A ground-state bootstrap for a spin-½ chain with XYY, YYX and Z terms

Each site n ∈ ℤ has a spin ½, with Pauli matrices Xₙ, Yₙ, Zₙ, and

H = Σₙ [−XₙYₙ₊₁Yₙ₊₂ − YₙYₙ₊₁Xₙ₊₂ − Zₙ].

Without a trial state, bound ⟨Zₙ⟩ and the energy per site, e, in every translation-invariant ground state.

Bounds are rounded outwards (lower ones down, upper ones up). Widths and percentages come from the printed bounds.

A ground state is stationary and no local operator A can lower its energy, so ⟨[H, A]⟩ = 0 and ⟨A†[H, A]⟩ ≥ 0. Here

[H, Xₙ] = 2i(−Yₙ + Xₙ₋₂Yₙ₋₁Zₙ + Xₙ₋₁ZₙYₙ₊₁ + Yₙ₋₁ZₙXₙ₊₁ + ZₙYₙ₊₁Xₙ₊₂),
[H, Yₙ] = 2i(Xₙ − Yₙ₋₂Yₙ₋₁Zₙ − ZₙYₙ₊₁Yₙ₊₂),
[H, Zₙ] = 2i(−Xₙ₋₂Yₙ₋₁Xₙ + Yₙ₋₂Yₙ₋₁Yₙ − Xₙ₋₁XₙYₙ₊₁ − Yₙ₋₁XₙXₙ₊₁ − XₙYₙ₊₁Xₙ₊₂ + YₙYₙ₊₁Yₙ₊₂).

A semidefinite program over locally translation-invariant density matrices on four spins gives only ⟨Zₙ⟩ ≥ −1. Each line adds one equation, or the real part of one inequality, rescaled and with its strings translated to the origin. It was picked for its gain and brevity, from up to 12 violated ones tried at that step. Its value at the previous optimum and the program's new bound follow. Any last steps that gained almost nothing are left out.
- A = X₁X₂ + iX₁Y₂ + iY₁X₂: ⟨5Z₁ − 2Z₁Z₂ − 2X₁X₂X₃ + 3X₁Y₂Y₃ + 3Y₁Y₂X₃ − X₁Y₂Y₃Z₄ − Z₁Y₂Y₃X₄⟩ ≥ 2 (was −7.00), and now ⟨Zₙ⟩ ≥ −0.405.
- A = X₁X₂ + iY₁X₂ − Y₁Y₂: ⟨10Z₁ − 4Z₁Z₂ + 5X₁Y₂Y₃ + 4Y₁X₂Y₃ + 7Y₁Y₂X₃ − 2Y₁Y₂X₃Z₄ − 2Z₁Y₂Y₃X₄⟩ ≥ 4 (was 2.61), and now ⟨Zₙ⟩ ≥ −0.382.

Starting afresh from e ≤ 1.625:
- A = X₁Y₂ + Y₁X₂ + 2iY₁Y₂: ⟨4Z₁ − 2Z₁Z₂ − X₁X₂X₃ + 3X₁Y₂Y₃ + 3Y₁Y₂X₃ − Y₁Y₂X₃Z₄ − Z₁X₂Y₃Y₄⟩ ≥ 2 (was −6.97), and now e ≤ 0.317.
- A = X₁ + 2iY₁ + iY₁Z₂: ⟨2Z₁ + 2Z₁Z₂ + 2X₁X₂X₃ + 4X₁Y₂Y₃ − Y₁X₂Y₃ + 5Y₁Y₂X₃ + 2Y₁Y₂X₃Z₄⟩ ≥ 2 (was −4.92), and now e ≤ −0.304.
- A = 2Y₂ + Z₁Y₂: ⟨5Z₁ + 4Z₁Z₂ + 8X₁Y₂Y₃ + 6Y₁Y₂X₃ + 4Z₁X₂Y₃Y₄⟩ ≥ 0 (was −2.99), and now e ≤ −0.353.
No short condition was found that clearly improves ⟨Zₙ⟩ ≤ 1.

The state may be averaged over complex conjugation and over the Pauli strings that commute with H, which settles many equations. With the remaining ones that fit the window (for single strings A within it), and the inequalities of all A on k adjacent spins, the bounds are as follows. Widths are those of e, relative to the estimate |e| ≈ 1.48323 from the trial state below.

spins | k | equations | ⟨Zₙ⟩ | e | width / |e| | time
3 | 1 | 0 | −0.760 to 1 | −2.237 to −0.542 | 114% | 0.08 s
4 | 2 | 0 | −0.250 to 1 | −1.625 to −0.657 | 65% | 0.07 s
5 | 3 | 4 | 0.012 to 0.765 | −1.528 to −0.947 | 39% | 0.3 s
6 | 4 | 22 | 0.162 to 0.762 | −1.528 to −1.089 | 30% | 5 s

A matrix-product state of bond dimension 32 has ⟨Zₙ⟩ = 0.7187 and proves e ≤ −1.48323. On six spins:

conditions | ⟨Zₙ⟩
equations only | −0.762 to 0.762
equations, k = 1 | −0.148 to 0.762
equations, k = 2 | −0.058 to 0.762
equations, k = 3 | 0.036 to 0.762
equations, k = 4 | 0.162 to 0.762
e ≤ −1.48323 only | 0.454 to 0.817
equations, k = 4, e ≤ −1.48323 | 0.593 to 0.726

The interval from commutators, of width 0.600, is 1.7 times wider than the one from the trial energy, of width 0.363. On six spins positivity alone gives e ≥ −1.528, and commutators add nothing to these digits. Without a trial state, the best bounds are 0.162 ≤ ⟨Zₙ⟩ ≤ 0.762 and −1.528 ≤ e ≤ −1.089. They come from the first table's row for six spins. The programs' certificates are not printed.